The second electron miniband of a nonpolar ZnO/MgZnO superlattice with five layers in 7.8 nm

At zero in-plane momentum, an electron's envelope u(z) has H = −(d/dz) p (d/dz) + V, with p = (38.1/m) meV nm² for a relative mass m. These model layers repeat without end:

layer | material | d (nm) | V (meV) | m
1 | Mg0.3Zn0.7O | 1.2 | 420 | 0.3
2 | ZnO | 2 | 0 | 0.24
3 | Mg0.3Zn0.7O | 0.8 | 420 | 0.3
4 | ZnO | 3 | 0 | 0.24
5 | Mg0.1Zn0.9O | 0.8 | 140 | 0.26

Enclose miniband 2 for all Bloch vectors, in meV.

All bounds are rounded outwards (lower ones down, upper ones up). Widths, gaps and percentages come from the printed bounds.

A free (Neumann) cut lets u jump, so it can only lower the levels. A hard (Dirichlet) one forces u = 0, and can only raise them. Neither leaves any dependence on the Bloch vector. Cutting all five interfaces leaves boxes with levels V + p(jπ/d)², from j = 0 if free and j = 1 if hard. Here p ≈ 127.0, 158.75, 127.0, 158.75, 146.54 and pπ²/d² ≈ 870.4, 391.7, 1958, 174.1, 2260. Rounded outwards, the free levels start 0, 0, 140 and the hard ones 175, 392, 697.

Cutting through the middles of layers 1 and 3 leaves two wells.

between layers | lowest free levels ≥ | lowest hard levels ≤
1 and 3 | 100.9, 405.7 | 177.8, 715.5
3 and 1 | 58.6, 225.3 | 80.6, 311.2

Sorted, these put miniband 2 in [100.9, 177.8] and miniband 3 above 225.3, which proves a gap between them.

Each level is certified by a count. A layer's solution with end values u and w gives ⟨H − E⟩ = a(u² + w²) − 2buw, where q = √(|E − V|/p), a = pq cot qd and b = pq/sin qd (hyperbolic if E < V). Adding these forms gives an exact Schur complement, a cyclic matrix in which neighbouring interfaces couple by −b (the last by +b if u is antiperiodic). So the levels below E number Σ ⌊qd/π⌋, over layers with E > V, plus that matrix's negative pivots (Wittrick–Williams).

By Floquet theory the bottom of miniband 2 is the second antiperiodic level. At E = 129.1, with p and q unrounded in the later columns:

layer | E − V | q | qd | a | b
1 | −290.9 | 1.5135 | 1.816 | 202.6553 | 64.2251
2 | 129.1 | 0.9018 | 1.804 | −33.9410 | 147.1279
3 | −290.9 | 1.5135 | 1.211 | 229.6654 | 125.7055
4 | 129.1 | 0.9018 | 2.705 | −307.0985 | 338.8276
5 | −10.9 | 0.2727 | 0.218 | 186.0706 | 181.7278

From the interface before layer 1, the diagonal is 388.7259, 168.7143, 195.7244, −77.4331, −121.0279 and the corner entry 181.7278. These rounded entries have pivots 389, 158, 58.8, −346, 0.098, of the same signs as the exact ones, so the count is 0 + 1 = 1 and the bottom is above 129.1.

The top of miniband 2 is the second periodic level. At E = 138.9:

layer | E − V | q | qd | a | b
1 | −281.1 | 1.4877 | 1.785 | 199.89 | 65.23
2 | 138.9 | 0.9354 | 1.871 | −45.93 | 155.44
3 | −281.1 | 1.4877 | 1.190 | 227.47 | 126.66
4 | 138.9 | 0.9354 | 2.806 | −425.99 | 451.13
5 | −1.1 | 0.0866 | 0.069 | 183.47 | 183.03

From the interface before layer 1, the diagonal is 383.36, 153.96, 181.54, −198.52, −242.52 and the corner entry −183.03. These rounded entries have pivots 383, 143, 12.4, −1491, −3.3, of the same signs as the exact ones, so the count is 0 + 2 = 2 and the top is below 138.9.

Bisecting on the same count gives the levels for each choice of cut:

cut at | bottom ≥ | top ≤ | excess over the last row's width | time
every interface | 0 | 392 | 3933% | –
every barrier | 100.9 | 177.8 | 691% | 0.1 s
middle of layer 1 only | 122.0 | 147.2 | 159% | 38 ms on average
middle of layer 2 only | 129 | 254 | 1186% | –
middle of layer 3 only | 110.6 | 158.4 | 392% | –
middle of layer 4 only | 73 | 227 | 1484% | –
middle of layer 5 only | 128.6 | 140.8 | 26% | –
no cut | 129.10 | 138.82 | – | 34 ms

The free cut in layer 3 loses about 19 at the bottom. Adding γu² just after it and subtracting γu² just before it changes nothing in the uncut crystal, but makes the bound 123.51 at γ = −82, 129.06 at γ = −160 and 97.31 at γ = −330 meV nm. These γ are chosen from the uncut crystal's edge state, as about half, once and twice its p(du/dz)/u ≈ −165 there.

With no cut, the bottom is also at most 129.11 and the top at least 138.81, so the width lies in [9.70, 9.72]. Miniband 1 ends in [68.03, 68.04], so the gap below lies in [61.06, 61.08]. Miniband 3 starts in [255.35, 255.36], so the gap above lies in [116.53, 116.55].